Anticommutation bounds for Ising bonds with mixed axes on a 12-site fragment of the face-centred cubic lattice

With Pauli matrices X, Y, Z on 12 sites, H is the sum of
−2XᵢXⱼ on i–j = 1–2, 1–7, 2–3, 2–9, 3–8, 3–9, 4–5, 4–10, 4–11, 5–6, 5–10, 6–12, 7–8, 8–9, 10–11, 11–12
−ZᵢZⱼ on i–j = 1–6, 2–7, 2–8, 5–11, 6–7, 6–11, 7–12
Bound its lowest eigenvalue E₀.

Bounds, including those on the stars' eigenvalues, are rounded outwards (lower ones down, upper ones up). Percentages come from the printed bounds.

The 23 terms alone give E₀ ≥ −16×2 − 7×1 = −39. If strings P anticommute in pairs, (Σ cP)² = Σ c². Split H into such groups, and add up their minima:
  −2X₁X₂ − Z₁Z₆ ≥ −√5
  −2X₂X₉ − Z₂Z₇ ≥ −√5
  −2X₃X₈ − Z₂Z₈ ≥ −√5
  −2X₄X₅ − Z₅Z₁₁ ≥ −√5
  −2X₄X₁₁ − Z₆Z₁₁ ≥ −√5
  −2X₇X₈ − Z₆Z₇ ≥ −√5
  −2X₁₁X₁₂ − Z₇Z₁₂ ≥ −√5
  the 9 terms left, one by one, ≥ −18
So E₀ ≥ −7×√5 − 9×2 ≥ −33.653.

Halving some terms between two groups does better:
  −2X₁X₂ − 0.5Z₁Z₆ ≥ −√4.25
  −2X₁X₇ − 0.5Z₁Z₆ ≥ −√4.25
  −2X₂X₃ − 0.5Z₂Z₇ ≥ −√4.25
  −2X₂X₉ − 0.5Z₂Z₇ ≥ −√4.25
  −2X₃X₈ − 0.5Z₂Z₈ ≥ −√4.25
  −2X₃X₉ ≥ −2
  −2X₄X₅ − 0.5Z₅Z₁₁ ≥ −√4.25
  −2X₄X₁₀ ≥ −2
  −2X₄X₁₁ − 0.5Z₆Z₁₁ ≥ −√4.25
  −2X₅X₆ − 0.5Z₆Z₇ ≥ −√4.25
  −2X₅X₁₀ − 0.5Z₅Z₁₁ ≥ −√4.25
  −2X₆X₁₂ − 0.5Z₆Z₇ ≥ −√4.25
  −2X₇X₈ − 0.5Z₇Z₁₂ ≥ −√4.25
  −2X₈X₉ − 0.5Z₂Z₈ ≥ −√4.25
  −2X₁₀X₁₁ − 0.5Z₆Z₁₁ ≥ −√4.25
  −2X₁₁X₁₂ − 0.5Z₇Z₁₂ ≥ −√4.25
So E₀ ≥ −14×√4.25 − 2×2 ≥ −32.862.

Or split H into stars, each with half of each of one site's bonds. Their lowest eigenvalues are at least −2.062 for {1,12}, −3.163 for {2,11}, −3 for {3,4,9,10}, −3.042 for {5,8} and −2.501 for {6,7}, so E₀ ≥ −33.536.

From above, take a stabilizer state with X₁X₂ = X₁X₇ = X₂X₃ = X₂X₉ = X₃X₈ = X₄X₅ = X₄X₁₀ = X₄X₁₁ = X₅X₆ = X₆X₁₂ = +1. Then X₃X₉ = X₂X₃·X₂X₉ = +1, X₅X₁₀ = X₄X₅·X₄X₁₀ = +1, X₇X₈ = X₁X₂·X₁X₇·X₂X₃·X₃X₈ = +1, X₈X₉ = X₂X₃·X₂X₉·X₃X₈ = +1, X₁₀X₁₁ = X₄X₁₀·X₄X₁₁ = +1 and X₁₁X₁₂ = X₄X₅·X₄X₁₁·X₅X₆·X₆X₁₂ = +1. The other 7 terms average 0, as each anticommutes with one of these (Z₁Z₆ with X₁X₂, Z₂Z₇ with X₁X₂, Z₂Z₈ with X₁X₂, Z₅Z₁₁ with X₄X₅, Z₆Z₇ with X₁X₇, Z₆Z₁₁ with X₄X₁₁, Z₇Z₁₂ with X₁X₇). So E₀ ≤ −16×2 = −32.

A Lanczos vector on 4096 states certifies E₀ ≤ −32.37643. Relative to that upper bound, the groups are 1.5% off, the stars 3.6% and the stabilizer state 1.2%. A moment bound minimizes ⟨H⟩ requiring only ⟨O†O⟩ ≥ 0, for O in the span of 1 and:
  the 36 single Paulis (33 moments after symmetry): no gain over −39
  the 23 terms, knowing only which anticommute (Lovász): E₀ ≥ −32.862, 1.5% off
  the terms, with their true products (85 moments): E₀ ≥ −32.862, 1.5% off
  + all strings on a site or bond (403 moments, 0.2 s): E₀ ≥ −32.405, 0.088% off
  + products of touching terms (582 moments, 0.6 s): E₀ ≥ −32.3765, <0.001% off
  + products of any two terms (1694 moments, 10 s): E₀ ≥ −32.3765, <0.001% off

Uncertified means of each type of term:
term | Lovász | last relaxation | a ground state
XX | 0.974 | 0.988 | 0.988
ZZ | 0.243 | 0.109 | 0.109